LiHe⁴⁺ at a bond length of 0.6: finding a lower bound with a short, complete proof

An electron moves around two fixed nuclei on the z axis: A, of charge 3, at z = −0.3, and B, of charge 2, at z = 0.3. Its distances are a from A and b from B. E is the ground-state energy. In atomic units, without the constant Coulomb energy between A and B,
  H = −∇²/2 + V, with V = −3/a − 2/b.
A large variational calculation gives a computed E, which guides the searches but is not used in the proofs. The task is to prove a lower bound without a basis set, and to find an upper bound.

Use the prolate spheroidal coordinates λ = 5(a + b)/3 and μ = 5(a − b)/3, and let p = λ² − μ², so that λ ≥ 1, −1 ≤ μ ≤ 1 and V = 10μ/(3p) − 50λ/(3p). The lowest state is unique and has no nodes, so it is a function of λ and μ. With Δ = ∇²,
  |∇λ|² = 100(λ² − 1)/(9p), |∇μ|² = 100(1 − μ²)/(9p), ∇λ·∇μ = 0, Δλ = 200λ/(9p), Δμ = −200μ/(9p).

The local energy of φ = exp(−S) is
  W = Hφ/φ = V + ΔS/2 − |∇S|²/2.
For any state ψ of this form, integration by parts gives ⟨ψ|H − W|ψ⟩ = ∫|∇ψ − ψ∇φ/φ|²/2 ≥ 0, so E ≥ inf W (Barta's inequality). Here S must be finite inside the region. It may have cusps, but no kink across a surface, which would add a delta function to W. To be checked by hand, the proof must be short, so allow at most 25 terms in the numerator of W minus a constant, as one fraction in λ and μ. Limits are for ε → 0⁺. Proved bounds are rounded outwards, the window comes from the printed bounds, and its percentage is rounded up.

A beam search adds simple terms to S one at a time, within that limit, with constants sized from the variational calculation. At each step it keeps up to three forms of S, judged by their gap to the computed E and the length of the numerator, and in all it tries about 110. The steps below retrace the start of the winning form, and show in hindsight that all but the last fall short of the final bound. Each new term is compared with others that are picked afterwards, from those that do clearly worse, or from the best few of those that are too long for the search.

Start with S = αλ + βμ, for which
  W = −50α²(λ² − 1)/(9p) − 50β²(1 − μ²)/(9p) + 50(2α − 3)λ/(9p) + 10(3 − 10β)μ/(9p).
A search over simple configurations finds a few that bound inf W from above.
  At λ = 1 + ε, μ = 1 (at B), εW tends to C₁ = 50α/9 − 50β/9 − 20/3, which must not be negative.
  At λ = 1 + ε, μ = −1 (at A), εW tends to C₂ = 50α/9 + 50β/9 − 10, which must not be negative.
  At λ = 2, μ = 1 (on the axis, 0.30 from B), W is W₁ = −50α²/9 + 200α/27 − 100β/27 − 10.
So inf W ≤ W₁ + C₁/2 + 7C₂/6 = −50α²/9 + 50α/3 − 25 = −25/2 − 25(2α − 3)²/18. Whatever the coefficients, that is at most −12.5.

Some candidates for a term γf, with all the coefficients optimized (computed):
  f | terms in the numerator | best γ | inf W
  ln(2 + λ − μ) | 15 | no gain (meaning under about 1% of what is left to gain)
  μ⁶ | 11 | −0.073 | −9.9
  μ/(2 + λ) | 17 | no gain
  ln(3 + μ) | 11 | 3.8 | −8.8
Another candidate within the limit, μ², does better at this step. But the winning form has f = ln(3 + μ), for which Δf = (100(μ² − 1)/(3 + μ)² − 200μ/(3 + μ))/(9p), so that S = αλ + βμ + γ ln(3 + μ) and
  W = −50α²(λ² − 1)/(9p) + 50(2α − 3)λ/(9p) + 10(3 − 10β)μ/(9p) − 100γμ/(9p(3 + μ)) − 50γ(1 − μ²)/(9p(3 + μ)²) − 50(1 − μ²)(β + γ/(3 + μ))²/(9p).
A search over simple configurations finds a few that bound inf W from above.
  At λ = 1.5, μ = 1 (on the axis, 0.15 from B), W is W₁ = −50α²/9 + 40α/3 − 80β/9 − 20γ/9 − 52/3.
  At λ = 1.5, μ = −0.5 (0.30 from A), W is W₂ = −125α²/36 − 25β²/12 − 5βγ/3 − γ²/3 + 25α/3 + 25β/9 + 7γ/9 − 40/3.
  At λ = 1.5, μ = −1 (on the axis, 0.15 from A), W is W₃ = −50α²/9 + 40α/3 + 80β/9 + 40γ/9 − 68/3.
So inf W ≤ 49W₁/300 + 59W₂/75 + W₃/20 = −47α²/12 − 59β²/36 − 59βγ/45 − 59γ²/225 + 47α/5 + 53β/45 + 106γ/225 − 1084/75, which is concave. Whatever the coefficients, that is at most −8.6.

Some candidates for a term δf, with all the coefficients optimized (computed):
  f | terms in the numerator | best δ | inf W
  μ² | 13 | −0.34 | −8.22
  ln(2 − μ²) | 23 | 0.18 | −8.70
  ln(λ² + μ²) | 35 | −0.068 | −8.70
  ln(1 + λ + μ) | 25 | −0.084 | −8.79
  ln(5 + λ − μ) | 25 | −0.32 | −8.83
The winning form has f = μ², for which Δf = 200(1 − 3μ²)/(9p), so that S = αλ + βμ + γ ln(3 + μ) + δμ² and
  W = 100δ(1 − μ²)/(9p) − 50α²(λ² − 1)/(9p) + 50(2α − 3)λ/(9p) + 10(3 − 10β)μ/(9p) − 200δμ²/(9p) − 100γμ/(9p(3 + μ)) − 50γ(1 − μ²)/(9p(3 + μ)²) − 50(1 − μ²)(β + 2δμ + γ/(3 + μ))²/(9p).
A search over simple configurations finds a few that bound inf W from above.
  At λ = 1.5, μ = 1 (on the axis, 0.15 from B), W is W₁ = −50α²/9 + 40α/3 − 80β/9 − 20γ/9 − 160δ/9 − 52/3.
  At λ = 1.5, μ = −2/3 (0.25 from A), W is W₂ = −50α²/13 − 200β²/117 − 400βγ/273 + 1600βδ/351 − 200γ²/637 + 1600γδ/819 − 3200δ²/1053 + 120α/13 + 160β/39 + 920γ/637 − 80δ/39 − 196/13.
  At λ = 1.5, μ = 1/3 (0.35 from B), W is W₃ = −250α²/77 − 1600β²/693 − 320βγ/231 − 6400βδ/2079 − 16γ²/77 − 640γδ/693 − 6400δ²/6237 + 600α/77 − 400β/231 − 8γ/11 + 800δ/231 − 860/77.
  At λ = 2, μ = −1 (on the axis, 0.30 from A), W is W₄ = −50α²/9 + 200α/27 + 100β/27 + 50γ/27 − 200δ/27 − 110/9.
So inf W ≤ 3W₁/100 + 93457W₂/216675 + 3542W₃/8667 + 13W₄/100 = −11194α²/2889 − 4856β²/2889 − 10384βγ/8667 + 55232βδ/78003 − 4456γ²/20223 + 448γδ/963 − 404864δ²/234009 + 24640α/2889 + 11065β/8667 + 20215γ/40446 − 310δ/321 − 76133/5778, which is concave. Whatever the coefficients, that is at most −8.16.

Some candidates for a term ηf, with all the coefficients optimized (computed):
  f | terms in the numerator | best η | inf W
  ln(1.5 − μ²) | 25 | 0.0090 | −8.209
  ln(5 + λ − μ) | 31 | −0.71 | −8.181
  ln(1 + λ) | 20 | −0.25 | −8.069
The winning form has f = ln(1 + λ), for which Δf = 100/(9(λ² − μ²)), so that S = αλ + βμ + γ ln(3 + μ) + δμ² + η ln(1 + λ).
The winning form has one more term, μ³, which raises inf W to about −8.059 (computed). But no short proof is found beyond this step, so stop here.
This step's optimum has α ≈ 1.21, β ≈ 1.01, γ ≈ −1.91, δ ≈ −0.332 and η ≈ −0.253. To leave room to round the coefficients, aim for E ≥ −8.07. No short proof of that is found, so settle for E ≥ −8.08.

Round the coefficients to fractions one at a time, optimizing the rest again. Repeat with larger denominators, and keep the shortest proof found. With S = 1.205λ + μ − 1.875 ln(3 + μ) − 0.33μ² − 0.25 ln(1 + λ),
  p(V + 8.08) = 202λ²/25 − 50λ/3 + 10μ/3 − 202μ²/25
  pΔS/2 = 241λ/18 − 25λ/(9(1 + λ)) + 25(λ² − 1)/(18(1 + λ)²) − 11(1 − μ²)/3 − 100μ/9 + 22μ²/3 + 125μ/(6(3 + μ)) + 125(1 − μ²)/(12(3 + μ)²)
  p|∇S|²/2 = 50(241/200 − 1/(4(1 + λ)))²(λ² − 1)/9 + 50(1 − 33μ/50 − 15/(8(3 + μ)))²(1 − μ²)/9
The variables separate, as p(W + 8.08) = F + G with
  F = −59λ/18 + 202λ²/25 − 25λ/(9(1 + λ)) + 25(λ² − 1)/(18(1 + λ)²) − 50(241/200 − 1/(4(1 + λ)))²(λ² − 1)/9
  G = −11(1 − μ²)/3 − 70μ/9 − 56μ²/75 + 125μ/(6(3 + μ)) + 125(1 − μ²)/(12(3 + μ)²) − 50(1 − 33μ/50 − 15/(8(3 + μ)))²(1 − μ²)/9
Numerically, F is lowest near λ = 1.52, at 3.3951, and G near μ = −1.00, at −3.3856. As p > 0, it is enough to prove F ≥ 3.39 and G ≥ −3.39.
Clearing the denominators of F,
  N = 7200(1 + λ)(F − 3.39) = 2073 − 2427λ + 595λ² + 95λ³
Put λ = 1 + w, with w ≥ 0. Then
  N = 336 − 952w + 880w² + 95w³
Rounding each coefficient down gives N ≥ 5Q, where
  Q = 66 − 192w + 176w² + 19w³
    Its terms come closest to cancelling near w = 0.58, so try simple squares, including some that are small there, and choose among them by linear programming:
    = 7(3 − 5w)² + 3 + 18w + w² + 19w³
Clearing the denominators of G,
  M = 7200(3 + μ)²(3.39 + G) = 6447 + 22248μ − 2167μ² − 69800μ³ − 17384μ⁴ + 51744μ⁵ + 17424μ⁶
Put μ = 1 − 2v, with 0 ≤ v ≤ 1. Then
  M = 8512 − 204484v + 1851716v² − 5812672v³ + 8043136v⁴ − 5001216v⁵ + 1115136v⁶
    = 215(1 − v)²(5 − 57v + 70v²)² + 760(1 − v)(2 − 23v + 30v²)² + 10000v²(1 − v²)(2 − 3v)² + 783v(1 − 2v²)²(1 − v) + (1 − v)⁴(967 + 13798v + 1547680v²)/10 + 3/10 + 167v⁴/2 + 221v⁵/5
In the final forms, every term is a product of squares and of factors that are nonnegative in the allowed ranges, so W ≥ −8.08 everywhere, and E ≥ −8.08.

For an upper bound, try ψ = P exp(−S), with S = αλ and P a polynomial. With the parameters optimized (computed), a constant polynomial gives −7.7204. Add up to three more terms, one at a time, for as long as each closes at least 5% of the gap to the computed E and leaves the working short.
For the first of them, 10 candidates are tried. The best, and a few of those that do clearly worse, would give:
  μ: −7.9176
  λμ²: −7.7926
  μ²: −7.8046
Keep μ.
The other nine are tried for the next term, and are listed in the same way:
  λμ²: −8.0155
  μ⁴: −8.0074
  μ³: −7.9189
  λ³: −7.9184
  μ²: −8.0319
Keep μ².
The other eight are tried for the next term, and are listed in the same way:
  λμ²: −8.0319
  λμ: −8.0319
  μ³: −8.0346
Keep μ³.

Take S = 10λ/9 and P = 47 − 18μ + 15μ² − 3μ³. By the variational principle E ≤ ⟨WP² + |∇P|²/2⟩/⟨P²⟩, where ⟨X⟩ is the mean of X with weight exp(−2S). Here
  W = V + ΔS/2 − |∇S|²/2 = 10(500 − 315λ + 243μ − 500λ²)/(729p)
  P² = 2209 − 1692μ + 1734μ² − 822μ³ + 333μ⁴ − 90μ⁵ + 9μ⁶
  |∇P|²/2 = 50(36 − 120μ + 100μ² + 60μ³ − 127μ⁴ + 60μ⁵ − 9μ⁶)/p
The volume element is proportional to λ² − μ², with μ from −1 to 1 and λ from 1 to ∞. Every integrand is then a polynomial times exp(−kλ), and the integrals Aₙ of λⁿ exp(−kλ) obey Aₙ = A₀ + nAₙ₋₁/k.
With the exact means, ⟨P²⟩ ≈ 2763.55 and ⟨WP² + |∇P|²/2⟩ ≈ −22203.8, which proves E ≤ −8.0345.

Together, −8.08 ≤ E ≤ −8.0345, a window of 0.0455. The continuum starts at 0, so the state is bound, and the window is at most 0.57% of its binding energy.